Two-electron density-matrix bounds for HNOH⁻ with N–O at 1.8 Å, (6e, 6o)

The model geometry is C1, with these bond lengths in Å: N–O 1.51; N–H1 1.05; O–H2 0.96. Angles: H1–N–O 99°, H2–O–N 101°. Dihedral: H1–N–O–H2 −101°. From there N–O is set to 1.8 Å, the pieces moving rigidly. H is the Coulomb Hamiltonian of 6 electrons in the 6 natural orbitals of a singlet CASSCF/def2-SVP solution, with 6 inner orbitals kept full. This finite model is defined by its integrals in double precision, and its lower bounds say nothing about the continuum.

Orbitals (main atomic weights):
1: σ(N–H1, O–H2); O 2p 37%, N 2p 22%, H2 1s 19%
2: σ(N–H1, O–H2); N 2p 33%, O 2p 27%, H1 1s 24%
3: σ(N–O); O 2p 65%, N 2p 31%
4: σ*(N–O); N 2p 62%, O 2p 26%
5: σ*(O–H2); H2 1s 58%, O 2p 25%
6: σ*(N–H1); H1 1s 52%, N 2p 35%

The determinant Φ with occupations |222000⟩ lies at −130.1692 hartree. E is H's lowest singlet eigenvalue, in millihartree (mEh) from there, and −E will be called the correlation energy. How closely does each positivity condition bound E, and what does it forbid?

Energy bounds are rounded outwards (lower ones down, upper ones up). The gaps and percentages that follow come from the printed numbers, and are rounded down where marked ≥.

⟨H⟩ is linear in the one- and two-electron density matrices (the moments), so its minimum under conditions that every state obeys is a lower bound, here certified in interval arithmetic. The minimizing moments are called the optimum. With annihilators a, occupations n = a†a and their total N, ⟨B†B⟩ ≥ 0 for any linear combination B of monomials aa (D), a†a† (Q) or a†a (G). For aaa (T1) or a†aa (T2), the three-electron terms cancel in ⟨B†B + BB†⟩ ≥ 0. The moments are spin-invariant, and obey the sum rules ⟨X(N − 6)⟩ = ⟨XS_z⟩ = 0 for X = 1 or a†a. So the 6 electrons form 6 singlet and 9 triplet pairs, as do the 6 holes. The 372 distinct moments fill blocks of these sizes.
operators | size
D, Q, spin 0 | 21
D, Q, spin 1 | 15
G, spin 0 | 36
G, spin 1 | 36
T1, spin 1/2 | 70
T1, spin 3/2 | 20
T2, spin 1/2 | 216
T2, spin 3/2 | 90

H couples Φ by V = 205 mEh to a function with occupations |220200⟩ that lies Δ = 940 above it, so those two alone reach about Δ/2 − √(V² + Δ²/4) = −43. Full CI (175 singlet functions) gives a state Ψ with the leading weights |222000⟩ 0.934, |220200⟩ 0.034, |112002⟩ 0.0055, |112020⟩ 0.0046, |202002⟩ 0.0040, |121110⟩ 0.0035 and occupations 1.973, 1.973, 1.920, 0.080, 0.027, 0.027. Ψ proves E ≤ −99.689 and is numerically exact, so a lower bound's gap to that is its own slack. Among cheaper upper bounds, CISD (55 functions) gives −95.5, CISDT (120 functions) gives −95.9 and CISDTQ (165 functions) gives −99.642.

In the ladder, Pauli caps each spin orbital at one electron. An eigenvalue is the least value of a condition's mean square over B with coefficients of norm 1, and the last column has those below −10⁻⁵ of the next two conditions, at each optimum.
conditions | E ≥ | gap | gap over −E | seconds | eigenvalues
D | −3029 | 2929.311 | 2938% | 0.05 | Q −2.0, G −6.0
D+Pauli | −2124 | 2024.311 | 2031% | 0.09 | Q −1.0, G −3.1
DQ | −376 | 276.311 | 277% | 0.09 | G −2.0, T1 −0.50
DG | −106.26 | 6.571 | 6.6% | 0.2 | Q −0.027, T1 −0.022
DQG | −104.69 | 5.001 | 5.0% | 0.1 | T1 −0.0051, T2 −0.0084
DQG+T1 | −101.131 | 1.442 | 1.4% | 0.2 | T2 −0.0021
DQG+T2 | −99.927 | 0.238 | 0.24% | 1.9 | –
DQG+T1+T2 | −99.925 | 0.236 | 0.24% | 1.7 | –

D alone lets orbital 2 [σ(N–H1, O–H2)] hold 2.86 electrons, and Pauli closes 31% of the D gap.

The D+Pauli optimum violates Q, for example on orbitals 1, 2 [σ(N–H1, O–H2)]. Take B₁ = a†₁↑a†₁↓ and B₂ = a†₂↑a†₂↓.
rounded mean of | Ψ | D+Pauli
B₁†B₁ = (1−n₁↑)(1−n₁↓) = 1 − n₁↑ − n₁↓ + n₁↑n₁↓ | 0.006 | 0.072
B₂†B₂ = (1−n₂↑)(1−n₂↓) = 1 − n₂↑ − n₂↓ + n₂↑n₂↓ | 0.006 | 0.042
B₁†B₂ = a₁↓a₁↑a†₂↑a†₂↓ = a†₂↑a†₂↓a₁↓a₁↑ | 0.005 | −0.979
In the last column the cross term's size exceeds the Cauchy–Schwarz limit √(0.072×0.042) = 0.055. For B = B₁ + B₂, ⟨B†B⟩ = 0.072 + 0.042 − 2×0.979 = −1.844, against 0.022 in Ψ. In all, Q closes 86% of the D+Pauli gap. Imposing this 2×2 block alone gives E ≥ −1728, or 23% of the gain from Q. All of Q on these 2 orbitals gives E ≥ −1288, or 48% of that gain.

The DQ optimum violates G, for example on orbitals 1, 2 [σ(N–H1, O–H2)], 3 [σ(N–O)] and 4 [σ*(N–O)]. Take B₁ = a†₂↓a₄↓ and B₂ = a†₁↑a₃↑.
rounded mean of | Ψ | DQ
B₁†B₁ = (1−n₂↓)n₄↓ = n₄↓ − n₂↓n₄↓ | 0.001 | −0.071
B₂†B₂ = (1−n₁↑)n₃↑ = n₃↑ − n₁↑n₃↑ | 0.012 | −0.119
B₁†B₂ = a†₄↓a₂↓a†₁↑a₃↑ = −a†₁↑a†₄↓a₃↑a₂↓ | 0.000 | 0.633
The last column's −0.119 for B₂ is already impossible, and the cross term makes it worse. For B = B₁ − B₂, ⟨B†B⟩ = −0.071 − 0.119 − 2×0.633 = −1.456, against 0.013 in Ψ. In all, G closes 98% of the DQ gap. Imposing this 2×2 block alone gains next to nothing. All of G on these 4 orbitals gives E ≥ −304, or 27% of the gain from G.

The DG optimum violates Q, for example on orbitals 2 [σ(N–H1, O–H2)], 3 [σ(N–O)] and 4 [σ*(N–O)]. Take B₁ = a†₄↑a†₄↓, B₂ = a†₃↑a†₃↓ and B₃ = a†₂↑a†₂↓.
rounded mean of | Ψ | DG
B₁†B₁ = (1−n₄↑)(1−n₄↓) = 1 − n₄↑ − n₄↓ + n₄↑n₄↓ | 0.956 | 0.954
B₂†B₂ = (1−n₃↑)(1−n₃↓) = 1 − n₃↑ − n₃↓ + n₃↑n₃↓ | 0.036 | 0.038
B₃†B₃ = (1−n₂↑)(1−n₂↓) = 1 − n₂↑ − n₂↓ + n₂↑n₂↓ | 0.006 | 0.006
B₁†B₂ = a₄↓a₄↑a†₃↑a†₃↓ = a†₃↑a†₃↓a₄↓a₄↑ | −0.184 | −0.192
B₁†B₃ = a₄↓a₄↑a†₂↑a†₂↓ = a†₂↑a†₂↓a₄↓a₄↑ | −0.009 | −0.038
B₂†B₃ = a₃↓a₃↑a†₂↑a†₂↓ = a†₂↑a†₂↓a₃↓a₃↑ | 0.002 | −0.010
For B = B₁ + 3B₂ + 3B₃, the last column gives ⟨B†B⟩ = 0.954 + 9×0.038 + 9×0.006 − 6×0.192 − 6×0.038 − 18×0.010 = −0.210, against 0.212 in Ψ. In all, Q closes 24% of the DG gap. Imposing this 3×3 block alone gives E ≥ −106.06, or 13% of the gain from Q. All of Q on these 3 orbitals gives E ≥ −106.06, or 13% of that gain.

The DQG optimum violates T1, for example on orbitals 1, 2 [σ(N–H1, O–H2)], 4 [σ*(N–O)] and 6 [σ*(N–H1)]. Take B₁ = a₆↑a₄↑a₁↓ and B₂ = a₆↑a₄↑a₂↓ (braces are anticommutators).
rounded mean of | Ψ | DQG
{B₁†, B₁} = n₁↓n₄↑n₆↑ + (1−n₁↓)(1−n₄↑)(1−n₆↑) = 1 − n₁↓ − n₄↑ − n₆↑ + n₁↓n₄↑ + n₁↓n₆↑ + n₄↑n₆↑ | 0.0069 | 0.0054
{B₂†, B₂} = n₂↓n₄↑n₆↑ + (1−n₂↓)(1−n₄↑)(1−n₆↑) | 0.0051 | 0.0033
{B₁†, B₂} = [n₄↑n₆↑ − (1−n₄↑)(1−n₆↑)]a†₁↓a₂↓ = −(1 − n₄↑ − n₆↑)a†₁↓a₂↓ | 0.0053 | 0.0070
In the last column the cross term's size exceeds the Cauchy–Schwarz limit √(0.0054×0.0033) = 0.0042. For B = B₁ − B₂, ⟨B†B + BB†⟩ = 0.0054 + 0.0033 − 2×0.0070 = −0.0053, against 0.0014 in Ψ. In all, T1 closes 71% of the DQG gap. Imposing this 2×2 block alone gives E ≥ −104.39, or 8.4% of the gain from T1. All of T1 on these 4 orbitals gives E ≥ −103.73, or 27% of that gain.

The DQG optimum violates T2, for example on orbitals 1, 2 [σ(N–H1, O–H2)], 4 [σ*(N–O)] and 5 [σ*(O–H2)]. Take B₁ = a†₄↓a₅↑a₂↑ and B₂ = a†₄↓a₅↑a₁↑.
rounded mean of | Ψ | DQG
{B₁†, B₁} = n₂↑(1−n₄↓)n₅↑ + (1−n₂↑)n₄↓(1−n₅↑) = n₄↓ − n₂↑n₄↓ + n₂↑n₅↑ − n₄↓n₅↑ | 0.0071 | 0.0056
{B₂†, B₂} = n₁↑(1−n₄↓)n₅↑ + (1−n₁↑)n₄↓(1−n₅↑) | 0.0051 | 0.0035
{B₁†, B₂} = [(1−n₄↓)n₅↑ − n₄↓(1−n₅↑)]a†₂↑a₁↑ = −(n₄↓ − n₅↑)a†₂↑a₁↑ | −0.0058 | −0.0069
In the last column the cross term's size exceeds the Cauchy–Schwarz limit √(0.0056×0.0035) = 0.0044. For B = B₁ + B₂, ⟨B†B + BB†⟩ = 0.0056 + 0.0035 − 2×0.0069 = −0.0047, against 0.0006 in Ψ. In all, T2 closes 95% of the DQG gap. Imposing this 2×2 block alone gives E ≥ −104.23, or 9.7% of the gain from T2. All of T2 on these 4 orbitals gives E ≥ −103.75, or 20% of that gain.

T2 closes 84% of the DQG+T1 gap. Its eigenvalue −0.0021 at that optimum belongs to B = 0.52 a†₃↓a₄↓a₃↑ + 0.48 n₄↑a₃↑ + 0.37 a†₄↓a₄↑a₃↓ − 0.27 n₄↓a₄↑ − 0.27 n₃↑a₄↑ + …

The optima's moments, here and above, are uncertified. In this selection, n with no arrow counts both spins, and S is an orbital's spin.
rounded mean of | Ψ | DQG+T1+T2 | DQG+T1 | DQG | DQ
n₁ | 1.973 | 1.973 | 1.972 | 1.971 | 1.000
n₂ | 1.973 | 1.972 | 1.971 | 1.970 | 1.000
n₃ | 1.920 | 1.920 | 1.918 | 1.914 | 1.000
n₄ | 0.080 | 0.080 | 0.083 | 0.086 | 1.000
n₅ | 0.027 | 0.028 | 0.028 | 0.030 | 1.000
n₆ | 0.027 | 0.027 | 0.027 | 0.029 | 1.000
a†₄↑a†₄↓a₃↓a₃↑ | −0.184 | −0.183 | −0.186 | −0.191 | −0.044
a†₆↑a†₆↓a₂↓a₂↑ | −0.064 | −0.064 | −0.065 | −0.069 | 0.001
a†₅↑a†₅↓a₁↓a₁↑ | −0.058 | −0.058 | −0.058 | −0.060 | −0.006
S₁·S₂ | −0.008 | −0.008 | −0.008 | −0.007 | 0.027
S₃·S₄ | −0.005 | −0.005 | −0.005 | −0.004 | 0.024

So −99.925 ≤ E ≤ −99.689. CISD provably holds at least 95.5/104.69 ≥ 91.2% of the correlation energy by DQG, and 95.5/99.925 ≥ 95.5% by DQG+T1+T2.